Diffusion coefficient of an exclusion process with longer or concerted jumps

Each site of an infinite chain is empty (0) or holds a particle (1). Strings of adjacent sites change at these rates:
1101 ⇌ 1011: 1 both ways
1100 ⇌ 0011: 1 both ways
In equilibrium the sites are independent, and 0, 1 have probabilities 1/3, 2/3. Particles are conserved, so there is no gap: if nothing else is conserved, hydrodynamics predicts that a wave of small wave number k relaxes at the rate Dk². Bound the Green–Kubo coefficient D.

Bounds are rounded outwards (lower ones down, upper ones up). Percentages come from the printed bounds, and the one after “at least” is rounded down.

The density is 2/3, and the particle number's variance per site is χ = 2/9. By the Varadhan–Spohn formula, Dχ is the infimum of ΣPc(d + δG)². The sum is over the forward moves, of probability P, rate c and particle displacement d, and δG is the change in any weighted count G of local patterns. G = 0 gives Dχ ≤ (8/81) + (4/81)(16) = 8/9, so D ≤ 4.

Upper bounds. Let N count a pattern, with * for any site. Scaling one count optimally removes b²/A, where b = ΣPc·d·δG and A = ΣPc·δG². For G = N(1*11) − N(11*1), the flux Pc splits by (d, δG) as (1, 0): 512/6561, (1, 1): 128/6561, (1, 2): 8/6561, (4, −2): 16/6561, (4, −1): 112/6561, (4, 0): 196/6561. The distinct gains from a pattern of up to 4 sites that contains no 0, alone or less its mirror image:
G | b | A | D ≤
N(1*11) | −8/243 | 656/6561 | 3.952
N(1*11) − N(11*1) | −16/243 | 112/2187 | 3.620

Lower bounds. Take other reversible rates a, of either sign, on the same moves, such that forward minus backward rates in a window equal h(window less its last site) − h(window less its first). Then ΣPa·δG = 0 for every G, and Cauchy–Schwarz gives Dχ ≥ (ΣPad)²/Σ(Pa²/c).
With each rule padded to 4 sites, take a = 1 for 1101→1011, 1 for 1100→0011. Then h = [*11] + [11*] − [111], where brackets test a pattern. So Dχ ≥ (8/27)²/(4/27), and D ≥ 8/3.
With each rule padded to 8 sites, take a = 8 for 00110100→00101100, 8 for 00110101→00101101, 8 for 00110110→00101110, 7 for 00110111→00101111, 8 for 01110100→01101100, 8 for 01110101→01101101, 7 for 01110110→01101110, 6 for 01110111→01101111, 8 for 10110100→10101100, 8 for 10110101→10101101, 8 for 10110110→10101110, 7 for 10110111→10101111, 7 for 11110100→11101100, 7 for 11110101→11101101, 6 for 11110110→11101110, 5 for 11110111→11101111, 8 for 00110000→00001100, 8 for 00110001→00001101, 8 for 00110010→00001110, 7 for 00110011→00001111, 8 for 01110000→01001100, 8 for 01110001→01001101, 8 for 01110010→01001110, 7 for 01110011→01001111, 8 for 10110000→10001100, 8 for 10110001→10001101, 8 for 10110010→10001110, 7 for 10110011→10001111, 7 for 11110000→11001100, 7 for 11110001→11001101, 7 for 11110010→11001110, 6 for 11110011→11001111. Then h = 8[***11**] − [***1111] + 8[**11***] − 8[**111**] − [**1111*] + [**11111] + [*11**11] − [*111*11] − [*1111**] + [*11111*] + [11**11*] − [11*111*] − [1111***] + [11111**]. So Dχ ≥ (1504/729)²/(5120/729), and D ≥ 2.727.

Optimizing over all patterns, or all such rates, within a window:
sites | independent choices of a | D ≥ | D ≤ | seconds
2 | – | – | 4.000 | <0.01
3 | – | – | 4.000 | <0.01
4 | 1 | 2.666 | 3.620 | <0.01
5 | – | – | 3.582 | 0.01
6 | 1 | 2.666 | 3.499 | 0.04
7 | – | – | 3.449 | 0.2
8 | 2 | 2.727 | 3.410 | 0.8
10 | 4 | 2.837 | – | 0.9

So 2.837 ≤ D ≤ 3.410, a width of 17% of the upper bound. The uncorrelated estimate G = 0 is too high by at least 17%. With the same rates at other densities (a on 8 sites, G on 7):
density | bound from G = 0 | D ≥ | D ≤
2/11 | 2.414 | 2.170 | 2.235
2/5 | 4.000 | 3.149 | 3.466
6/7 | 2.694 | 1.816 | 2.499
18/19 | 1.696 | 1.305 | 1.660